Lattice gas on the stretched triangular lattice, with V₁, V₂, V₃, W₁ and W₂

The infinite stretched triangular lattice consists of the integer points (x, y) with x + y even, with metric R² = x² + 5y². Each site has an occupation n = 0 or 1, and H = Σ V nᵢnⱼ + Σ W nᵢnⱼnₖ, counting each pair once, with couplings labelled by symmetry class. W₁ acts on every image of the triangle (0,0), (2,0), (1,1) (2 per site). W₂ acts on every image of the triangle (−2,0), (0,0), (1,1) (4 per site).

class | R² | example | pairs per site
1 | 4 | (0,0) to (2,0) | 1
2 | 6 | (0,0) to (1,1) | 2
3 | 14 | (0,0) to (3,1) | 2

Bound the least energy per site E₀ at each density θ from 0 to 1, for (V₁, V₂, V₃, W₁, W₂) = (20, 5, 3, −2, 1), (10, 2, 1, 1, −1), (3, −1, 1, 1, 1), (4, 2, −1, −1, 1) and (3, 1, −1, 1, 1).

With spatial averages θ = ⟨n⟩, P = ⟨nᵢnⱼ⟩ and T = ⟨nᵢnⱼnₖ⟩, the energy per site is E = V₁P₁ + 2V₂P₂ + 2V₃P₃ + 2W₁T₁ + 4W₂T₂. An inequality that holds in every state of a small cluster can be averaged over all the cluster's symmetry images. That makes it a linear constraint on these moments in any configuration, periodic or not. Below, a, b, c, … are the values on a cluster's sites, in order, and brackets give the classes of their pairs. Coexisting domains of two structures attain the chord between their points (θ, E). Kanamori's method proves a chord to be E₀ by writing E minus the chord as a sum of nonnegative terms.

For (20, 5, 3, −2, 1), E = 20P₁ + 10P₂ + 6P₃ − 4T₁ + 4T₂. A search of periodic cells suggests these structures, with moments (θ, P₁, P₂, P₃, T₁, T₂):
I: the empty lattice; (0, 0, 0, 0, 0, 0); E = 0
II: particles only at (0,0), with periods (4,0), (2,2) (4-site cell); (1/4, 0, 0, 0, 0, 0); E = 0
III: particles only where x ≡ 0, 1 mod 5 (5-site cell); (2/5, 0, 1/5, 0, 0, 0); E = 2
IV: particles only where x − y ≡ 0 mod 4 (2-site cell); (1/2, 0, 1/4, 1/4, 0, 0); E = 4
V: vacancies only where x ≡ 0, 1 mod 5 (5-site cell); (3/5, 1/5, 2/5, 1/5, 1/5, 0); E = 42/5
VI: vacancies only at (0,0), with periods (4,0), (2,2) (4-site cell); (3/4, 1/2, 1/2, 1/2, 1/4, 1/4); E = 18
VII: the full lattice; (1, 1, 1, 1, 1, 1); E = 36

On the triangle a (0,0), b (2,0), c (1,1) [ab in class 1; abc in T₁], L₁ = ⟨ab(1−c)⟩ = P₁ − T₁ ≥ 0.
Chord I–II is exact, as E = 4L₁ + 16P₁ + 10P₂ + 6P₃ + 4T₂ ≥ 0.
On the parallelogram a (0,0), b (2,0), c (−1,1), d (1,1) [ab, cd in class 1; ac, ad, bd in 2; bc in 3], the integer N = a+b+c+d has ⟨N⟩ = 4θ and ⟨N²⟩ = 4θ + 4P₁ + 6P₂ + 2P₃, so (N−1)(N−2) ≥ 0 gives L₂ = 1 − 4θ + 2P₁ + 3P₂ + P₃ ≥ 0.
Chord II–III is exact, as E − ((40/3)θ − 10/3) = 4L₁ + (10/3)L₂ + (28/3)P₁ + (8/3)P₃ + 4T₂ ≥ 0.
On (0,0), (2,0), (1,1) [ab in 1; ac, bc in 2], (a+b−c)(a+b−c−1) ≥ 0 gives L₃ = θ + P₁ − 2P₂ ≥ 0.
Chord III–IV is exact, as E − (20θ − 6) = 4L₁ + 6L₂ + 4L₃ + 4T₂ ≥ 0.
On the sites of L₂, N = a+b+c+d has ⟨N⟩ = 4θ and ⟨N²⟩ = 4θ + 4P₁ + 6P₂ + 2P₃, so (N−2)(N−3) ≥ 0 gives L₄ = 3 − 8θ + 2P₁ + 3P₂ + P₃ ≥ 0.
Chord IV–V is exact, as E − (44θ − 18) = 4L₁ + 4L₃ + 6L₄ + 4T₂ ≥ 0.
On (0,0), (3,1) [in class 3], L₅ = ⟨(1−a)(1−b)⟩ = 1 − 2θ + P₃ ≥ 0.
On (0,0), (2,0) [in class 1], L₆ = ⟨(1−a)(1−b)⟩ = 1 − 2θ + P₁ ≥ 0.
On (−2,0), (0,0), (1,1) [ab in 1; bc in 2; abc in T₂], L₇ = ⟨b(1−a)(1−c)⟩ = θ − P₁ − P₂ + T₂ ≥ 0.
On (0,0), (2,0), (1,1) [ab in 1; ac, bc in 2; abc in T₁], L₈ = ⟨(1−a)(1−b)(1−c)⟩ = 1 − 3θ + P₁ + 2P₂ − T₁ ≥ 0.
Chord V–VI is exact, as E − (64θ − 30) = 2L₄ + 4L₅ + 16L₆ + 4L₇ + 4L₈ ≥ 0.
On (0,0), (1,1) [in class 2], L₉ = ⟨(1−a)(1−b)⟩ = 1 − 2θ + P₂ ≥ 0.
Chord VI–VII is exact, as E − (72θ − 36) = 6L₅ + 20L₆ + 4L₇ + 4L₈ + 6L₉ ≥ 0.

So at chemical potential μ the ground state has θ = 1/4 for 0 < μ < 40/3, θ = 2/5 for 40/3 < μ < 20, θ = 1/2 for 20 < μ < 44, θ = 3/5 for 44 < μ < 64 and θ = 3/4 for 64 < μ < 72. A linear program at fixed θ also bounds E₀, starting from the range that the one-site moment leaves each term alone (Fréchet's inequalities). The table gives its bound at the θ of II, III, IV, V and VI as larger clusters are admitted, and the worst gap there, relative to the 5 by which IV beats a random arrangement with the same θ, which has E = 9.

θ | 1/4 | 2/5 | 1/2 | 3/5 | 3/4 | gap
each term alone (Fréchet) | −1 | −8/5 | −2 | 24/5 | 16 | 120%
plus L on ≤ 3 sites | 0 | 1 | 5/2 | 41/5 | 18 | 30%
plus L on ≤ 4 sites | 0 | 2 | 4 | 42/5 | 18 | 0

For (10, 2, 1, 1, −1), E = 10P₁ + 4P₂ + 2P₃ + 2T₁ − 4T₂. The candidates are:
I: θ = 0, E = 0
II: θ = 1/4, E = 0
III: θ = 2/5, E = 4/5
IV: θ = 1/2, E = 3/2
VIII: vacancies only where x ≡ 0 mod 3 (3-site cell); (2/3, 1/3, 1/3, 2/3, 0, 1/3); E = 14/3
VII: θ = 1, E = 14

On (−2,0), (0,0), (1,1) [ab in class 1; abc in T₂], L₁₀ = ⟨ab(1−c)⟩ = P₁ − T₂ ≥ 0.
Chord I–II is exact, as E = 4L₁₀ + 6P₁ + 4P₂ + 2P₃ + 2T₁ ≥ 0.
Chord II–III is exact, as E − ((16/3)θ − 4/3) = (4/3)L₂ + 4L₁₀ + (10/3)P₁ + (2/3)P₃ + 2T₁ ≥ 0.
Chord III–IV is exact, as E − (7θ − 2) = 2L₂ + L₃ + 4L₁₀ + P₁ + 2T₁ ≥ 0.
On (−2,0), (0,0), (1,1) [ab in 1; bc in 2; ac in 3; abc in T₂], L₁₁ = ⟨(1−a)(1−b)(1−c)⟩ = 1 − 3θ + P₁ + P₂ + P₃ − T₂ ≥ 0.
Chord IV–VIII is exact, as E − (19θ − 8) = L₄ + 4L₆ + 3L₁₀ + L₁₁ + 2T₁ ≥ 0.
On the sites of L₈, ⟨a(1−b)(1−c) + b(1−a)(1−c)⟩ = 2θ − 2P₁ − 2P₂ + 2T₁, so L₁₂ = θ − P₁ − P₂ + T₁ ≥ 0.
Chord VIII–VII is exact, as E − (28θ − 14) = 8L₆ + 4L₉ + 2L₁₀ + 2L₁₁ + 2L₁₂ ≥ 0.
So θ = 1/4 for 0 < μ < 16/3, θ = 2/5 for 16/3 < μ < 7, θ = 1/2 for 7 < μ < 19 and θ = 2/3 for 19 < μ < 28. At θ = 1/2 the linear program's bound, with Fréchet's inequalities always kept, drops from 3/2 to 1 without L₁₀. No other single L matters there.

For (3, −1, 1, 1, 1), E = 3P₁ − 2P₂ + 2P₃ + 2T₁ + 4T₂. The candidates are:
I: θ = 0, E = 0
III: θ = 2/5, E = −2/5
IV: θ = 1/2, E = 0
V: θ = 3/5, E = 3/5
VI: θ = 3/4, E = 3
VII: θ = 1, E = 9

Chord I–III is exact, as E + θ = L₃ + 2P₁ + 2P₃ + 2T₁ + 4T₂ ≥ 0.
On (0,0), (2,0), (1,1) [ac, bc in class 2; abc in T₁], L₁₃ = ⟨c(1−a)(1−b)⟩ = θ − 2P₂ + T₁ ≥ 0.
Chord III–IV is exact, as E − (4θ − 2) = L₃ + 2L₁₁ + L₁₃ + T₁ + 6T₂ ≥ 0.
Chord IV–V is exact, as E − (6θ − 3) = L₆ + 2L₁₁ + 2L₁₃ + 6T₂ ≥ 0.
Chord V–VI is exact, as E − (16θ − 9) = 2L₄ + 3L₆ + 4L₇ + 2L₁₃ ≥ 0.
Chord VI–VII is exact, as E − (24θ − 15) = 2L₅ + 9L₆ + 4L₇ + 4L₉ + 2L₁₂ ≥ 0.
So θ = 2/5 for −1 < μ < 4, θ = 1/2 for 4 < μ < 6, θ = 3/5 for 6 < μ < 16 and θ = 3/4 for 16 < μ < 24. At θ = 3/5 the linear program's bound drops from 3/5 to 1/5 without L₁₃. No other single L matters there.

For (4, 2, −1, −1, 1), E = 4P₁ + 4P₂ − 2P₃ − 2T₁ + 4T₂. The candidates are:
I: θ = 0, E = 0
IX: particles only where x ≡ 0 mod 3 (3-site cell); (1/3, 0, 0, 1/3, 0, 0); E = −2/3
IV: θ = 1/2, E = 1/2
V: θ = 3/5, E = 8/5
VI: θ = 3/4, E = 7/2
VII: θ = 1, E = 8

On (−2,0), (0,0), (1,1) [bc in 2; ac in 3; abc in T₂], L₁₄ = ⟨c(1−a)(1−b)⟩ = θ − P₂ − P₃ + T₂ ≥ 0.
Chord I–IX is exact, as E + 2θ = 2L₁ + 2L₁₄ + 2P₁ + 6P₂ + 2T₂ ≥ 0.
Chord IX–IV is exact, as E − (7θ − 3) = 3L₈ + 2L₁₄ + P₁ + T₁ + 2T₂ ≥ 0.
Chord IV–V is exact, as E − (11θ − 5) = L₄ + 2L₈ + 3L₁₄ + T₂ ≥ 0.
Chord V–VI is exact, as E − ((38/3)θ − 6) = (4/3)L₄ + (2/3)L₇ + 2L₈ + (10/3)L₁₄ ≥ 0.
Chord VI–VII is exact, as E − (18θ − 10) = 4L₆ + 2L₇ + 2L₈ + 4L₉ + 2L₁₄ ≥ 0.
So θ = 1/3 for −2 < μ < 7, θ = 1/2 for 7 < μ < 11, θ = 3/5 for 11 < μ < 38/3 and θ = 3/4 for 38/3 < μ < 18.

For (3, 1, −1, 1, 1), E = 3P₁ + 2P₂ − 2P₃ + 2T₁ + 4T₂. The candidates are:
I: θ = 0, E = 0
IX: θ = 1/3, E = −2/3
IV: θ = 1/2, E = 0
VIII: θ = 2/3, E = 5/3
VI: θ = 3/4, E = 3
VII: θ = 1, E = 9

Chord I–IX is exact, as E + 2θ = 2L₁₄ + 3P₁ + 4P₂ + 2T₁ + 2T₂ ≥ 0.
Chord IX–IV is exact, as E − (4θ − 2) = 2L₈ + 2L₁₄ + P₁ + 4T₁ + 2T₂ ≥ 0.
On the parallelogram a (0,0), b (2,0), c (−1,1), d (1,1) [ab, cd in 1; ac, ad, bd in 2; abc, bcd in T₂; abd, acd in T₁], ⟨2abcd + a(1−b)(1−c)(1−d) + d(1−a)(1−b)(1−c)⟩ = 2θ − 2P₁ − 4P₂ + 4T₁ + 2T₂, so L₁₅ = θ − P₁ − 2P₂ + 2T₁ + T₂ ≥ 0.
Chord IV–VIII is exact, as E − (10θ − 5) = L₆ + 4L₈ + 2L₁₄ + 2L₁₅ + 2T₁ ≥ 0.
Chord VIII–VI is exact, as E − (16θ − 9) = L₄ + 2L₆ + 4L₉ + 3L₁₄ + L₁₅ ≥ 0.
Chord VI–VII is exact, as E − (24θ − 15) = 7L₆ + 2L₇ + 8L₉ + 2L₁₂ + 2L₁₄ ≥ 0.
So θ = 1/3 for −2 < μ < 4, θ = 1/2 for 4 < μ < 10, θ = 2/3 for 10 < μ < 16 and θ = 3/4 for 16 < μ < 24. At θ = 1/2 the linear program's bound drops from 0 to −1/4 without L₈ and −1/2 without L₁₄. No other single L matters there.

The searches whose results were kept took 0.5 s.